# A lower bound that keeps the on-site repulsion, by freezing one spin at a time: the out-of-plane π electrons of the molecule C=C=BO with its C2–B–O angle at 135°

The molecule C₂H₃BO (SMILES C=C=BO, with its heavy atoms numbered from the left), with its C2–B–O angle set to 135°. Bond lengths in Å: C1–C2 1.31. We keep 4 electrons in 4 atom-centred combinations of RHF/cc-pVDZ orbitals, and freeze the other 24. They are 1 = p(C1), 2 = p(C2), 3 = p(B), 4 = p(O). Only the Coulomb integrals (pp|qq) are kept, and the mean field of the others is included in h.

H = Σ h_pq E_pq + ½ Σ (pq|rs) (E_pq E_rs − δ_qr E_ps), where E_pq = a†_p↑ a_q↑ + a†_p↓ a_q↓. It is defined by these rounded integrals, in units of 10 millihartree, with h_pq = h_qp and (pq|rs) = (qp|rs) = (rs|pq). Any others are zero.
h11 = −97, h22 = −110, h33 = −103, h44 = −162, h12 = −16, h13 = 3, h23 = −16, h24 = 3, h34 = −15
(11|11) = 61, (11|22) = 34, (11|33) = 18, (11|44) = 14, (22|22) = 64, (22|33) = 31, (22|44) = 21, (33|33) = 52, (33|44) = 34, (44|44) = 80

Proved bounds are rounded outwards, gaps and percentages come from the printed bounds, and a number after “at most” is rounded up. Means, estimates and other approximate numbers below are rounded one at a time, so a list of them can miss its exact total in the last digit, and one that shows as zero may just be small.

The aim is to bound the lowest energy E of 4 electrons from below, by an argument whose matrices have only one row for each orbital. Write n1 = E_11, T12 = E_12 + E_21 and so on, and |A|² = A†A.

## A trial state

For an upper bound use a Gutzwiller state ψ. Start from the determinant with these molecular orbitals, given as unnormalized combinations of orbitals 1 to 4:
two electrons in each of (−1, 0, 5, 20) and (20, 14, 5, 0)
Expand it in occupations of the original orbitals, and multiply each term by g_p for every doubly occupied p, with g = (0.4, 1, 0.9, 0.65).
Summing exactly over its 36 determinants gives, for the occupations and the main hops,
⟨n1⟩ ≈ 0.92, ⟨n2⟩ ≈ 0.98, ⟨n3⟩ ≈ 0.34, ⟨n4⟩ ≈ 1.76, ⟨T12⟩ ≈ 1.71, ⟨T23⟩ ≈ 0.64, ⟨T34⟩ ≈ 1.23
The one-electron part of H has the mean −572.41 and the repulsion 187.27, both rounded up, so E ≤ −385.14.

## Dropping the fluctuations

Measure the charges from round values near their means, δn = n − (0.9, 1, 0.3, 1.8), and let W = ½ Σ (pp|qq) δn_p δn_q, summed over all p and q. Then
H − W = −312.245 − 8 n1 − 0.3 n2 − 5 n3 − 14.2 n4 − 16 T12 + 3 T13 − 16 T23 + 3 T24 − 15 T34
Call the matrix of this one-electron operator F. Its eigenvalues, rounded down and checked exactly, are −28.5, −20.63, −2.02 and 23.64. The Coulomb matrix (pp|qq) is positive definite, so dropping W and filling the lowest levels gives Onsager's bound, E ≥ −312.245 − 2·28.5 − 2·20.63 = −410.505.

That is about 25.37 below the upper bound, and ⟨W⟩ in ψ accounts for 16.42 of it, because hopping keeps the charges fluctuating:
⟨δn1²⟩ ≈ 0.29, ⟨δn2²⟩ ≈ 0.33, ⟨δn3²⟩ ≈ 0.26, ⟨δn4²⟩ ≈ 0.19

## How much on-site repulsion can be kept

The next argument can handle on-site terms ½ u_p δn_p², so take as much of them out of W as leaves the rest a sum of squares. Then Σ u_p c_p² can't exceed Σ (pp|qq) c_p c_q for any charges c that add up to zero. The tightest limits from moving one charge between two orbitals, along with the tightest for each orbital, are
u1 + u2 ≤ 57, u2 + u3 ≤ 54, u3 + u4 ≤ 64
W is smallest on a pattern of charges near c = (1, −2, 2, −1), which gives the limit u1 + 4 u2 + 4 u3 + u4 ≤ 213.
Each unit of u_p gains about ½ ⟨δn_p²⟩, and the estimates here use unrounded values. Equal values can go up to about 21.0, for an estimated gain of 11.3. By this estimate, it is better to spend where the fluctuation is largest for its coefficient in these limits. Within the limits from every possible c, we maximize a weighted sum of the √(u_p + ū), where ū is the limit for equal values. We try weighting by the fluctuations, and then by how fast each u_p raises the next argument's bound, and keep the u with the higher bound. Tuning numerically gives
u = (39, 13, 18, 35), with an estimated gain of 13.5.
With these values, the rest of W is smallest on a pattern of charges near c = (−2, 3, −3, 2), which gives the limit 4 u1 + 9 u2 + 9 u3 + 4 u4 ≤ 590.
The δn add up to zero, so eliminate δn4 from W′ = W − ½ Σ u_p δn_p² and complete the square in each of the others in turn. The weights are about 20, 2.2 and 0.71, all positive, so W′ ≥ 0, and dropping it leaves a Hubbard model.

## Freezing one spin at a time

Let z_p = n_p − 1 and s_pσ = 2 a†_pσ a_pσ − 1, which is ±1. Then ½ u_p z_p² = Δ_p (1 + s_p↑ s_p↓), with Δ = u/4. Following Langer and Mattis, give half of this interaction to each spin. The up electrons then move in a potential ±Δ_p that the down electrons set:
K↑ = Σ M_pq (a†_p↑ a_q↑ − ½ δ_pq), with M_pq = f_pq + δ_pq Δ_p s_p↓,
and likewise for K↓. Off the diagonal, f = F. On it, f_pp = F_pp − u_p z̄_p − μ − v_p, where z̄ = z − δn is roughly the mean of z, and μ is a chemical potential, which is tuned, and usually puts zero between the filled and empty eigenvalues of f, or near a half-filled one. The terms v_p z_p are held back to cancel ones that the squares will produce, so v is adjusted to match those, both before and after the squares are rounded. Take
Δ = (9.75, 3.25, 4.5, 8.75)
z̄ = (−0.1, 0, −0.7, 0.8)
μ = −12
v = (1.3, 0.2, 2.7, −6.9)
Then f has the diagonal (6.6, 11.5, 16.9, −23.3). The constant gains tr F + Σ Δ + ½ Σ u z̄² + μ Σ z, and becomes −312.245 − 27.5 + 26.25 + 15.805 = −297.69. So
H ≥ K↑ + K↓ − 297.69 + 1.3 z1 + 0.2 z2 + 2.7 z3 − 6.9 z4

For two vectors χ and φ, let C = Σ χ_p a_p↑ and B = Σ (Mφ)_p a_p↑. The s_p↓ commute with every a_q↑, so B†B + BB† is just |Mφ|², and the terms with six fermion operators cancel between these two squares:
|wC + B|² + |wC† − B†|² = w² |χ|² + |Mφ|² + w ([C†, B] + [B†, C])
If the χ and φ run over dual bases, the commutators add up to 4K↑. Since s² = 1, |Mφ|² = φ·Qφ + 2 Σ Δ_p φ_p (fφ)_p s_p↓, where Q = f² + Δ². So, dividing by 4w and adding the two spins,
K↑ + K↓ ≥ −Σ (w |χ|² + φ·Qφ/w)/2 − Σ r_p z_p, with r_p = Δ_p Σ φ_p (fφ)_p/w,
where the unlabelled sums run over the basis, and each member has its own w > 0. Call the first sum the cost. The lower triangle of Q, rounded, is
1: 404
2: −338, 664
3: 327, −547, 796
4: −93, 205, 48, 853

## Choosing the basis

The simplest choice makes χ = φ each orbital in turn, with w = √Q_pp. The cost is then about 20.1 + 25.8 + 28.2 + 29.2 = 103.3, which would give about −401.0 if the terms in z still cancelled. That wastes the off-diagonal part of Q. Replacing the basis vector φ⁽ᵏ⁾ by φ⁽ᵏ⁾ − x φ⁽ʲ⁾, and χ⁽ʲ⁾ by χ⁽ʲ⁾ + x χ⁽ᵏ⁾, keeps the bases dual. To second order it is best at x = Q_jk/(w_j (w_j + w_k)), where it gains Q_jk²/(2 w_j w_k (w_j + w_k)). These are the pairs with a Q_jk that is not rounded to zero, or the twelve largest if there are more, worked out from the unrounded Q.

| j, k | x | estimated gain |
| --- | --- | --- |
| 1, 2 | −0.37 | 2.40 |
| 1, 3 | 0.34 | 1.95 |
| 1, 4 | −0.09 | 0.15 |
| 2, 3 | −0.39 | 3.82 |
| 2, 4 | 0.14 | 0.51 |
| 3, 4 | 0.03 | 0.02 |

No basis can bring the cost below the trace of √Q, which is about 93.9. That is reached when Σ w χχᵀ = √Q, so take the χ from completing squares in √Q, which to first order gives the x above. We choose the basis before the last adjustment of v, and so with a Q slightly different from the one shown. The dual vectors φ form a triangular matrix. Round it to one decimal, move entries below its diagonal by 0.1 where that lowers the cost, and drop those that gain almost nothing. The χ are then the exact duals of the φ, and are shown rounded. Each w is near √(φ·Qφ/|χ|²), and each cost (w |χ|² + φ·Qφ/w)/2 is rounded up.

| φ | χ | φ·Qφ | w | cost |
| --- | --- | --- | --- | --- |
| (1, 0, 0, 0) | (1, −0.4, 0.36, −0.048) | 403.6 | 18 | 22.84 |
| (0.4, 1, 0, 0) | (0, 1, −0.4, 0.22) | 458.3 | 19 | 23.55 |
| (−0.2, 0.4, 1, 0) | (0, 0, 1, 0.2) | 404 | 20 | 20.5 |
| (0, −0.3, −0.2, 1) | (0, 0, 0, 1) | 737.4 | 27 | 27.16 |

They give r ≈ (1.29, 0.24, 2.68, −6.87). Since |z_p| ≤ 1, what is left of Σ (v_p − r_p) z_p is at least −0.1. Hence
E ≥ −297.69 − 22.84 − 23.55 − 20.5 − 27.16 − 0.1 = −391.84
which closes 74% of the gap between Onsager's bound and the upper bound.

## Where the slack is

The lower bound is at most 6.70 below the upper bound. Evaluating each nonnegative part in ψ shows where that slack lies.

| part | slack |
| --- | --- |
| W′, the repulsion that was dropped | 2.92 |
| the squares of the first row | 0.56 |
| the squares of the second row | 0.82 |
| the squares of the third row | 0.85 |
| the squares of the fourth row | 1.45 |
| rounding, and the leftover terms in z | 0.09 |
| rounding of the total and of the rows above | 0.01 |

## Result

So −391.84 ≤ E ≤ −385.14 is proved for this Hamiltonian. The window is 6.70 wide (about 67 millihartree). Diagonalizing in floating point gives E ≈ −385.31, which isn't part of the proof.

# The same method for one C–C σ bond and one C–Cl σ bond of the singlet [C]=C1CC1Cl with its C4–Cl bond stretched to 3.35 Å

The singlet C₄H₃Cl (SMILES [C]=C1CC1Cl, with its heavy atoms numbered from the left), with its C4–Cl bond stretched from 1.75 to 3.35 Å. Bond lengths in Å: C2–C3 1.51. We keep 4 electrons in 4 atom-centred combinations of RHF/6-31G* orbitals, and freeze the other 40. They are 1 = sp(C2→C3), 2 = sp(C3→C2), 3 = p(C4→Cl), 4 = p(Cl→C4). Only the Coulomb integrals (pp|qq) are kept, and the mean field of the others is included in h.

H = Σ h_pq E_pq + ½ Σ (pq|rs) (E_pq E_rs − δ_qr E_ps), where E_pq = a†_p↑ a_q↑ + a†_p↓ a_q↓. It is defined by these rounded integrals, in units of 10 millihartree, with h_pq = h_qp and (pq|rs) = (qp|rs) = (rs|pq). Any others are zero.
h11 = −140, h22 = −126, h33 = −112, h44 = −101, h12 = −40, h13 = 8, h14 = −2, h23 = 7, h34 = −8
(11|11) = 78, (11|22) = 47, (11|33) = 32, (11|44) = 14, (22|22) = 75, (22|33) = 31, (22|44) = 14, (33|33) = 59, (33|44) = 20, (44|44) = 47

The aim is to bound the lowest energy E of 4 electrons from below, by an argument whose matrices have only one row for each orbital.

## A trial state

For an upper bound use a Gutzwiller state ψ. Start from the determinant with these molecular orbitals, given as unnormalized combinations of orbitals 1 to 4:
two electrons in each of (50, 44, −13, 2) and (1, 1, 14, 50)
Expand it in occupations of the original orbitals, and multiply each term by g_p for every doubly occupied p, with g = (0.85, 0.85, 0.75, 0.35).
Summing exactly over its 36 determinants gives, for the occupations and the main hops,
⟨n1⟩ ≈ 1.08, ⟨n2⟩ ≈ 0.87, ⟨n3⟩ ≈ 0.63, ⟨n4⟩ ≈ 1.43, ⟨T12⟩ ≈ 1.91, ⟨T13⟩ ≈ −0.41, ⟨T23⟩ ≈ −0.35, ⟨T34⟩ ≈ 1.58
The one-electron part of H has the mean −569.91 and the repulsion 167.68, both rounded up, so E ≤ −402.23.

## Dropping the fluctuations

Measure the charges from round values near their means, δn = n − (1.1, 0.9, 0.6, 1.4), and let W = ½ Σ (pp|qq) δn_p δn_q, summed over all p and q. Then
H − W = −274.635 − 12.1 n1 − 6.1 n2 − 15 n3 − 18.7 n4 − 40 T12 + 8 T13 − 2 T14 + 7 T23 − 8 T34
Its eigenvalues, rounded down and checked exactly, are −52.27, −24.11, −6.59 and 31.05. The Coulomb matrix (pp|qq) is positive definite, so dropping W and filling the lowest levels gives Onsager's bound, E ≥ −274.635 − 2·52.27 − 2·24.11 = −427.395.

That is about 25.17 below the upper bound, and ⟨W⟩ in ψ accounts for 22.11 of it, because hopping keeps the charges fluctuating:
⟨δn1²⟩ ≈ 0.42, ⟨δn2²⟩ ≈ 0.42, ⟨δn3²⟩ ≈ 0.29, ⟨δn4²⟩ ≈ 0.27

## How much on-site repulsion can be kept

The next argument can handle on-site terms ½ u_p δn_p², so take as much of them out of W as leaves the rest a sum of squares. Then Σ u_p c_p² can't exceed Σ (pp|qq) c_p c_q for any charges c that add up to zero. The tightest limits from moving one charge between two orbitals, along with the tightest for each orbital, are
u1 + u2 ≤ 59, u2 + u3 ≤ 72, u3 + u4 ≤ 66
Equal values can go up to about 29.4, for an estimated gain of 20.6. Tuning numerically gives
u = (26, 31, 26, 37), with an estimated gain of 20.7.
With these values, the rest of W is smallest on a pattern of charges near c = (−1, 1, 2, −2), which gives the limit u1 + u2 + 4 u3 + 4 u4 ≤ 319.
The δn add up to zero, so eliminate δn4 from W′ = W − ½ Σ u_p δn_p² and complete the square in each of the others in turn. The weights are about 17, 0.63 and 0.55, all positive, so W′ ≥ 0, and dropping it leaves a Hubbard model.

## Freezing one spin at a time

Take
Δ = (6.5, 7.75, 6.5, 9.25)
z̄ = (0.1, −0.1, −0.4, 0.4)
μ = −14
v = (−0.5, 1.3, 3.7, −6.3)
Then f has the diagonal (−0.2, 9.7, 5.7, −13.2). The constant gains tr F + Σ Δ + ½ Σ u z̄² + μ Σ z, and becomes −274.635 − 51.9 + 30 + 5.325 = −291.21. So
H ≥ K↑ + K↓ − 291.21 − 0.5 z1 + 1.3 z2 + 3.7 z3 − 6.3 z4

The lower triangle of Q, rounded, is
1: 1710
2: −324, 1803
3: −220, −212, 252
4: −37, 24, 44, 328

## Choosing the basis

The simplest choice makes χ = φ each orbital in turn, with w = √Q_pp. The cost is then about 41.4 + 42.5 + 15.9 + 18.1 = 117.9, which would give about −409.1 if the terms in z still cancelled. That wastes the off-diagonal part of Q. These are the pairs with a Q_jk that is not rounded to zero, or the twelve largest if there are more, worked out from the unrounded Q.

| j, k | x | estimated gain |
| --- | --- | --- |
| 1, 2 | −0.09 | 0.36 |
| 1, 3 | −0.09 | 0.64 |
| 1, 4 | −0.02 | 0.02 |
| 2, 3 | −0.09 | 0.57 |
| 2, 4 | 0.01 | 0.01 |
| 3, 4 | 0.08 | 0.10 |

No basis can bring the cost below the trace of √Q, which is about 115.7. That is reached when Σ w χχᵀ = √Q, so take the χ from completing squares in √Q, which to first order gives the x above.

| φ | χ | φ·Qφ | w | cost |
| --- | --- | --- | --- | --- |
| (1, 0, 0, 0) | (1, −0.1, −0.09, −0.009) | 1710 | 41 | 41.73 |
| (0.1, 1, 0, 0) | (0, 1, −0.1, −0.01) | 1755.5 | 42 | 42.12 |
| (0.1, 0.1, 1, 0) | (0, 0, 1, 0.1) | 194 | 14 | 14 |
| (0, 0, −0.1, 1) | (0, 0, 0, 1) | 321.5 | 18 | 17.94 |

They give r ≈ (−0.466, 1.272, 3.652, −6.372). Since |z_p| ≤ 1, what is left of Σ (v_p − r_p) z_p is at least −0.19. Hence
E ≥ −291.21 − 41.73 − 42.12 − 14 − 17.94 − 0.19 = −407.19
which closes 80% of the gap between Onsager's bound and the upper bound.

## Where the slack is

The lower bound is at most 4.96 below the upper bound.

| part | slack |
| --- | --- |
| W′, the repulsion that was dropped | 1.38 |
| the squares of the first row | 0.07 |
| the squares of the second row | 0.14 |
| the squares of the third row | 1.11 |
| the squares of the fourth row | 2.04 |
| rounding, and the leftover terms in z | 0.22 |

## Result

So −407.19 ≤ E ≤ −402.23 is proved for this Hamiltonian. The window is 4.96 wide (about 50 millihartree). Diagonalizing in floating point gives E ≈ −402.30, which isn't part of the proof.

# The same method for two C–O π bonds and one lone pair of pyruvic acid with its O3–C2–C4–O5 dihedral at 150°

Pyruvic acid (C₃H₄O₃, SMILES CC(=O)C(=O)O, with its heavy atoms numbered from the left), turned about its C2–C4 bond so that the dihedral O3–C2–C4–O5 is 150° (from 143°). Bond lengths in Å: C2–O3, C4–O5 1.20. We keep 6 electrons in 5 atom-centred combinations of RHF/6-31G orbitals, and freeze the other 40. They are 1 = p(C2), 2 = p(O3), 3 = p(C4), 4 = p(O5), 5 = p(O6). Only the Coulomb integrals (pp|qq) are kept, and the mean field of the others is included in h.

H = Σ h_pq E_pq + ½ Σ (pq|rs) (E_pq E_rs − δ_qr E_ps), where E_pq = a†_p↑ a_q↑ + a†_p↓ a_q↓. It is defined by these rounded integrals, in millihartree, with h_pq = h_qp and (pq|rs) = (qp|rs) = (rs|pq). Any others are zero.
h11 = −1680, h22 = −1790, h33 = −2011, h44 = −1952, h55 = −2232, h12 = −183, h13 = −93, h14 = 12, h15 = 5, h23 = 11, h24 = −1, h25 = −3, h34 = −178, h35 = −139, h45 = 21
(11|11) = 648, (11|22) = 372, (11|33) = 305, (11|44) = 209, (11|55) = 211, (22|22) = 815, (22|33) = 212, (22|44) = 151, (22|55) = 187, (33|33) = 666, (33|44) = 374, (33|55) = 348, (44|44) = 815, (44|55) = 226, (55|55) = 796

The aim is to bound the lowest energy E of 6 electrons from below, by an argument whose matrices have only one row for each orbital.

## A trial state

For an upper bound use a Gutzwiller state ψ. Start from the determinant with these molecular orbitals, given as unnormalized combinations of orbitals 1 to 5:
two electrons in each of (0, −1, 9, −5, 50), (1, −1, 11, 25, 0) and (23, 50, 3, −1, 0)
Expand it in occupations of the original orbitals, and multiply each term by g_p for every doubly occupied p, with g = (1, 0.4, 0.9, 0.45, 0.6).
Summing exactly over its 100 determinants gives, for the occupations and the main hops,
⟨n1⟩ ≈ 0.81, ⟨n2⟩ ≈ 1.18, ⟨n3⟩ ≈ 0.83, ⟨n4⟩ ≈ 1.32, ⟨n5⟩ ≈ 1.86, ⟨T12⟩ ≈ 1.77, ⟨T13⟩ ≈ 0.26, ⟨T34⟩ ≈ 1.64, ⟨T35⟩ ≈ 0.81
The one-electron part of H has the mean −12632.2 and the repulsion 4514.0, both rounded up, so E ≤ −8118.2.

## Dropping the fluctuations

Measure the charges from round values near their means, δn = n − (0.8, 1.2, 0.8, 1.3, 1.9), and let W = ½ Σ (pp|qq) δn_p δn_q, summed over all p and q. Then
H − W = −6564.715 − 122.6 n1 − 200.7 n2 − 165.4 n3 − 223 n4 − 152.2 n5 − 183 T12 − 93 T13 + 12 T14 + 5 T15 + 11 T23 − T24 − 3 T25 − 178 T34 − 139 T35 + 21 T45
Its eigenvalues, rounded down and checked exactly, are −419.2, −339.8, −198.5, −18.5 and 111.8. The Coulomb matrix (pp|qq) is positive definite, so dropping W and filling the lowest levels gives Onsager's bound, E ≥ −6564.715 − 2·419.2 − 2·339.8 − 2·198.5 = −8479.715.

That is about 361.5 below the upper bound, and ⟨W⟩ in ψ accounts for 262.0 of it, because hopping keeps the charges fluctuating:
⟨δn1²⟩ ≈ 0.30, ⟨δn2²⟩ ≈ 0.29, ⟨δn3²⟩ ≈ 0.36, ⟨δn4²⟩ ≈ 0.30, ⟨δn5²⟩ ≈ 0.13

## How much on-site repulsion can be kept

The next argument can handle on-site terms ½ u_p δn_p², so take as much of them out of W as leaves the rest a sum of squares. Then Σ u_p c_p² can't exceed Σ (pp|qq) c_p c_q for any charges c that add up to zero. The tightest limits from moving one charge between two orbitals, along with the tightest for each orbital, are
u1 + u2 ≤ 719, u1 + u3 ≤ 704, u3 + u4 ≤ 733, u3 + u5 ≤ 766
W is smallest on a pattern of charges near c = (−2, 1, 3, −1, −1), which gives the limit 4 u1 + u2 + 9 u3 + u4 + u5 ≤ 4260.
Equal values can go up to about 266, for an estimated gain of 184. Tuning numerically gives
u = (280, 372, 132, 580, 552), with an estimated gain of 243.
With these values, the rest of W is smallest on a pattern of charges near c = (0, 0, −1, 2, −1), which gives the limit u3 + 4 u4 + u5 ≤ 3018.
The δn add up to zero, so eliminate δn5 from W′ = W − ½ Σ u_p δn_p² and complete the square in each of the others in turn. The weights are about 95, 31, 4.5 and 0.44, all positive, so W′ ≥ 0, and dropping it leaves a Hubbard model.

## Freezing one spin at a time

Take
Δ = (70, 93, 33, 145, 138)
z̄ = (−0.2, 0.2, −0.2, 0.3, 0.9)
μ = −156
v = (18.4, −34.1, 9, −67, −115)
Then f has the diagonal (71, −85, 8, −174, −378). The constant gains tr F + Σ Δ + ½ Σ u z̄² + μ Σ z, and becomes −6564.715 − 863.9 + 479 + 265.34 − 156 = −6840.275. So
H ≥ K↑ + K↓ − 6840.275 + 18.4 z1 − 34.1 z2 + 9 z3 − 67 z4 − 115 z5

The lower triangle of Q, rounded, is
1: 52248
2: 1512, 49494
3: −12191, 16767, 60928
4: 15606, −3958, 25502, 83571
5: 12193, −1076, 47194, 13213, 181724

## Choosing the basis

The simplest choice makes χ = φ each orbital in turn, with w = √Q_pp. The cost is then about 229 + 222 + 247 + 289 + 426 = 1413, which would give about −8253 if the terms in z still cancelled. That wastes the off-diagonal part of Q. These are the pairs with a Q_jk that is not rounded to zero, or the twelve largest if there are more, worked out from the unrounded Q.

| j, k | x | estimated gain |
| --- | --- | --- |
| 1, 2 | 0.01 | 0.0 |
| 1, 3 | −0.11 | 2.8 |
| 1, 4 | 0.13 | 3.6 |
| 1, 5 | 0.08 | 1.2 |
| 2, 3 | 0.16 | 5.5 |
| 2, 4 | −0.03 | 0.2 |
| 2, 5 | −0.01 | 0.0 |
| 3, 4 | 0.19 | 8.5 |
| 3, 5 | 0.28 | 15.7 |
| 4, 5 | 0.06 | 1.0 |

No basis can bring the cost below the trace of √Q, which is about 1363. That is reached when Σ w χχᵀ = √Q, so take the χ from completing squares in √Q, which to first order gives the x above.

| φ | χ | φ·Qφ | w | cost |
| --- | --- | --- | --- | --- |
| (1, 0, 0, 0, 0) | (1, 0, −0.2, 0.14, 0.106) | 52248 | 221 | 236.6 |
| (0, 1, 0, 0, 0) | (0, 1, 0.2, −0.04, −0.02) | 49494 | 218 | 227.1 |
| (0.2, −0.2, 1, 0, 0) | (0, 0, 1, 0.3, 0.37) | 53294 | 208 | 255.8 |
| (−0.2, 0.1, −0.3, 1, 0) | (0, 0, 0, 1, −0.1) | 66775 | 257 | 259.7 |
| (−0.2, 0.1, −0.4, 0.1, 1) | (0, 0, 0, 0, 1) | 148592 | 385 | 385.5 |

They give r ≈ (18.85, −34.13, 8.97, −66.73, −115.27). Since |z_p| ≤ 1, what is left of Σ (v_p − r_p) z_p is at least −1.1. Hence
E ≥ −6840.275 − 236.6 − 227.1 − 255.8 − 259.7 − 385.5 − 1.1 = −8206.075
which closes 76% of the gap between Onsager's bound and the upper bound.

## Where the slack is

The lower bound is at most 87.9 below the upper bound.

| part | slack |
| --- | --- |
| W′, the repulsion that was dropped | 19.3 |
| the squares of the first row | 5.5 |
| the squares of the second row | 4.2 |
| the squares of the third row | 8.8 |
| the squares of the fourth row | 18.7 |
| the squares of the fifth row | 29.7 |
| rounding, and the leftover terms in z | 1.5 |
| rounding of the total and of the rows above | 0.2 |

## Result

So, rounding outwards, −8206.1 ≤ E ≤ −8118.2 is proved for this Hamiltonian. The window is 87.9 millihartree wide. Diagonalizing in floating point gives E ≈ −8119.9, which isn't part of the proof.

# The same method for H₇⁻ as a pentagonal bipyramid with edges of 1.45 Å

H₇⁻, as a pentagonal bipyramid (apexes last) with edges of 1.45 Å. We keep all 8 electrons, in 7 atom-centred combinations of RHF/6-31G orbitals. They are 1 = s(H1), 2 = s(H2), 3 = s(H3), 4 = s(H4), 5 = s(H5), 6 = s(H6), 7 = s(H7). Only the Coulomb integrals (pp|qq) are kept, and the mean field of the others is included in h.

H = Σ h_pq E_pq + ½ Σ (pq|rs) (E_pq E_rs − δ_qr E_ps), where E_pq = a†_p↑ a_q↑ + a†_p↓ a_q↓. It is defined by these rounded integrals, in millihartree, with h_pq = h_qp and (pq|rs) = (qp|rs) = (rs|pq). Any others are zero.
h11 = −2276, h22 = −2276, h33 = −2276, h44 = −2276, h55 = −2276, h66 = −2466, h77 = −2466, h12 = −115, h13 = 41, h14 = 41, h15 = −115, h16 = −105, h17 = −105, h23 = −115, h24 = 41, h25 = 41, h26 = −105, h27 = −105, h34 = −115, h35 = 41, h36 = −105, h37 = −105, h45 = −115, h46 = −105, h47 = −105, h56 = −105, h57 = −105, h67 = −11
(11|11) = 717, (11|22) = 329, (11|33) = 213, (11|44) = 213, (11|55) = 329, (11|66) = 321, (11|77) = 321, (22|22) = 717, (22|33) = 329, (22|44) = 213, (22|55) = 213, (22|66) = 320, (22|77) = 320, (33|33) = 717, (33|44) = 329, (33|55) = 213, (33|66) = 320, (33|77) = 320, (44|44) = 717, (44|55) = 329, (44|66) = 320, (44|77) = 320, (55|55) = 717, (55|66) = 320, (55|77) = 320, (66|66) = 661, (66|77) = 305, (77|77) = 661

The aim is to bound the lowest energy E of 8 electrons from below, by an argument whose matrices have only one row for each orbital.

## A trial state

For an upper bound use a Gutzwiller state ψ. Start from the determinant with these molecular orbitals, given as unnormalized combinations of orbitals 1 to 7:
two electrons in each of (12, 14, 17, 17, 14, 50, −11), (12, 14, 17, 17, 14, −11, 50), (0, 50, 31, −31, −50, 0, 0) and (50, 17, −36, −36, 17, 4, 4)
Expand it in occupations of the original orbitals, and multiply each term by g_p for every doubly occupied p, with g = (0.6, 0.6, 0.6, 0.6, 0.6, 0.55, 0.55).
Summing exactly over its 900 determinants gives, for the occupations and the main hops,
⟨n1⟩ ≈ 1.06, ⟨n2⟩ ≈ 1.07, ⟨n3⟩ ≈ 1.07, ⟨n4⟩ ≈ 1.07, ⟨n5⟩ ≈ 1.07, ⟨n6⟩ ≈ 1.33, ⟨n7⟩ ≈ 1.33, ⟨T12⟩ ≈ 0.94, ⟨T15⟩ ≈ 0.94, ⟨T16⟩ ≈ 0.57, ⟨T17⟩ ≈ 0.57, ⟨T23⟩ ≈ 0.96, ⟨T26⟩ ≈ 0.56, ⟨T27⟩ ≈ 0.56, ⟨T34⟩ ≈ 0.96, ⟨T36⟩ ≈ 0.54, ⟨T37⟩ ≈ 0.54, ⟨T45⟩ ≈ 0.96, ⟨T46⟩ ≈ 0.54, ⟨T47⟩ ≈ 0.54, ⟨T56⟩ ≈ 0.56, ⟨T57⟩ ≈ 0.56
The one-electron part of H has the mean −19975.4 and the repulsion 9088.2, both rounded up, so E ≤ −10887.2.

## Dropping the fluctuations

Measure the charges from round values near their means, δn = n − (1, 1.1, 1.1, 1.1, 1.1, 1.3, 1.3), and let W = ½ Σ (pp|qq) δn_p δn_q, summed over all p and q. Then
H − W = −11381.44 + 109.5 n1 + 145.7 n2 + 157.3 n3 + 157.3 n4 + 145.7 n5 + 188.3 n6 + 188.3 n7 − 115 T12 + 41 T13 + 41 T14 − 115 T15 − 105 T16 − 105 T17 − 115 T23 + 41 T24 + 41 T25 − 105 T26 − 105 T27 − 115 T34 + 41 T35 − 105 T36 − 105 T37 − 115 T45 − 105 T46 − 105 T47 − 105 T56 − 105 T57 − 11 T67
Its eigenvalues, rounded down and checked exactly, are −258.8, −0.6, 11.4, 199.3, 344.1, 365.5 and 430.9. The Coulomb matrix (pp|qq) is positive definite, so dropping W and filling the lowest levels gives Onsager's bound, E ≥ −11381.44 − 2·258.8 − 2·0.6 + 2·11.4 + 2·199.3 = −11478.84.

That is about 591.6 below the upper bound, and ⟨W⟩ in ψ accounts for 491.9 of it, because hopping keeps the charges fluctuating:
⟨δn1²⟩ ≈ 0.36, ⟨δn2²⟩ ≈ 0.36, ⟨δn3²⟩ ≈ 0.36, ⟨δn4²⟩ ≈ 0.36, ⟨δn5²⟩ ≈ 0.36, ⟨δn6²⟩ ≈ 0.32, ⟨δn7²⟩ ≈ 0.32

## How much on-site repulsion can be kept

The next argument can handle on-site terms ½ u_p δn_p², so take as much of them out of W as leaves the rest a sum of squares. Then Σ u_p c_p² can't exceed Σ (pp|qq) c_p c_q for any charges c that add up to zero. The tightest limits from moving one charge between two orbitals, along with the tightest for each orbital, are
u1 + u6 ≤ 736, u1 + u7 ≤ 736, u2 + u6 ≤ 738, u2 + u7 ≤ 738, u3 + u6 ≤ 738, u4 + u6 ≤ 738, u5 + u6 ≤ 738, u6 + u7 ≤ 712
W is smallest on a pattern of charges near c = (−2, −1, −2, −2, −1, 4, 4), which gives the limit 4 u1 + u2 + 4 u3 + 4 u4 + u5 + 16 u6 + 16 u7 ≤ 13392.
Equal values can go up to about 290, for an estimated gain of 352. Tuning numerically gives
u = (312, 316, 312, 312, 316, 276, 276), with an estimated gain of 369.
With these values, the rest of W is smallest on a pattern of charges near c = (−3, 3, −1, 0, 3, −1, −1), which gives the limit 9 u1 + 9 u2 + u3 + 9 u5 + u6 + u7 ≤ 9476.
The δn add up to zero, so eliminate δn7 from W′ = W − ½ Σ u_p δn_p² and complete the square in each of the others in turn. The weights are about 74, 55, 28, 9.4, 3.0 and 3.9, all positive, so W′ ≥ 0, and dropping it leaves a Hubbard model.

## Freezing one spin at a time

Take
Δ = (78, 79, 78, 78, 79, 69, 69)
z̄ = (0, 0.1, 0.1, 0.1, 0.1, 0.3, 0.3)
μ = 225
v = (−6.5, −8.9, −5.9, −4.9, −6.9, −22.5, −22.5)
Then f has the diagonal (−109, −102, −93, −94, −104, −97, −97). The constant gains tr F + Σ Δ + ½ Σ u z̄² + μ Σ z, and becomes −11381.44 + 1092.1 + 530 + 31.12 + 225 = −9503.22. So
H ≥ K↑ + K↓ − 9503.22 − 6.5 z1 − 8.9 z2 − 5.9 z3 − 4.9 z4 − 6.9 z5 − 22.5 z6 − 22.5 z7

The lower triangle of Q, rounded, is
1: 69827
2: 38566, 68507
3: 17563, 36726, 66595
4: 17522, 17809, 35806, 66782
5: 38796, 17399, 17768, 37071, 68919
6: 38325, 37590, 36645, 36750, 37800, 69416
7: 38325, 37590, 36645, 36750, 37800, 57259, 69416

## Choosing the basis

The simplest choice makes χ = φ each orbital in turn, with w = √Q_pp. The cost is then about 264 + 262 + 258 + 258 + 263 + 263 + 263 = 1831, which would give about −11334 if the terms in z still cancelled. That wastes the off-diagonal part of Q. These are the pairs with a Q_jk that is not rounded to zero, or the twelve largest if there are more, worked out from the unrounded Q.

| j, k | x | estimated gain |
| --- | --- | --- |
| 1, 2 | 0.28 | 20.4 |
| 1, 5 | 0.28 | 20.6 |
| 1, 6 | 0.27 | 20.0 |
| 1, 7 | 0.27 | 20.0 |
| 2, 6 | 0.27 | 19.5 |
| 2, 7 | 0.27 | 19.5 |
| 4, 5 | 0.28 | 19.4 |
| 4, 6 | 0.27 | 19.0 |
| 4, 7 | 0.27 | 19.0 |
| 5, 6 | 0.27 | 19.6 |
| 5, 7 | 0.27 | 19.6 |
| 6, 7 | 0.41 | 44.8 |

No basis can bring the cost below the trace of √Q, which is about 1583. That is reached when Σ w χχᵀ = √Q, so take the χ from completing squares in √Q, which to first order gives the x above.

| φ | χ | φ·Qφ | w | cost |
| --- | --- | --- | --- | --- |
| (1, 0, 0, 0, 0, 0, 0) | (1, 0.3, 0.09, 0.027, 0.2781, 0.2785, 0.2719) | 69827 | 229 | 304.5 |
| (−0.3, 1, 0, 0, 0, 0, 0) | (0, 1, 0.3, 0.09, −0.073, 0.162, 0.166) | 51652 | 211 | 244.5 |
| (0, −0.3, 1, 0, 0, 0, 0) | (0, 0, 1, 0.3, 0.09, 0.239, 0.135) | 50725 | 208 | 244 |
| (0, 0, −0.3, 1, 0, 0, 0) | (0, 0, 0, 1, 0.3, 0.13, 0.182) | 51292 | 212 | 241.9 |
| (−0.3, 0.1, 0, −0.3, 1, 0, 0) | (0, 0, 0, 0, 1, 0.1, 0.14) | 39630 | 196 | 202 |
| (−0.2, −0.1, −0.2, −0.1, −0.1, 1, 0) | (0, 0, 0, 0, 0, 1, 0.4) | 34757 | 173 | 200.8 |
| (−0.1, −0.1, 0, −0.1, −0.1, −0.4, 1) | (0, 0, 0, 0, 0, 0, 1) | 22743 | 151 | 150.9 |

They give r ≈ (−7.08, −8.33, −5.50, −4.64, −7.39, −22.13, −23.12). Since |z_p| ≤ 1, what is left of Σ (v_p − r_p) z_p is at least −3.3. Hence
E ≥ −9503.22 − 304.5 − 244.5 − 244 − 241.9 − 202 − 200.8 − 150.9 − 3.3 = −11095.12
which closes 65% of the gap between Onsager's bound and the upper bound.

## Where the slack is

The lower bound is at most 208.0 below the upper bound.

| part | slack |
| --- | --- |
| W′, the repulsion that was dropped | 122.7 |
| the squares of the first row | 11.6 |
| the squares of the second row | 9.6 |
| the squares of the third row | 10.5 |
| the squares of the fourth row | 9.6 |
| the squares of the fifth row | 9.3 |
| the squares of the sixth row | 13.3 |
| the squares of the seventh row | 17.5 |
| rounding, and the leftover terms in z | 3.6 |
| rounding of the total and of the rows above | 0.3 |

## Result

So, rounding outwards, −11095.2 ≤ E ≤ −10887.2 is proved for this Hamiltonian. The window is 208.0 millihartree wide. Diagonalizing in floating point gives E ≈ −10902.7, which isn't part of the proof.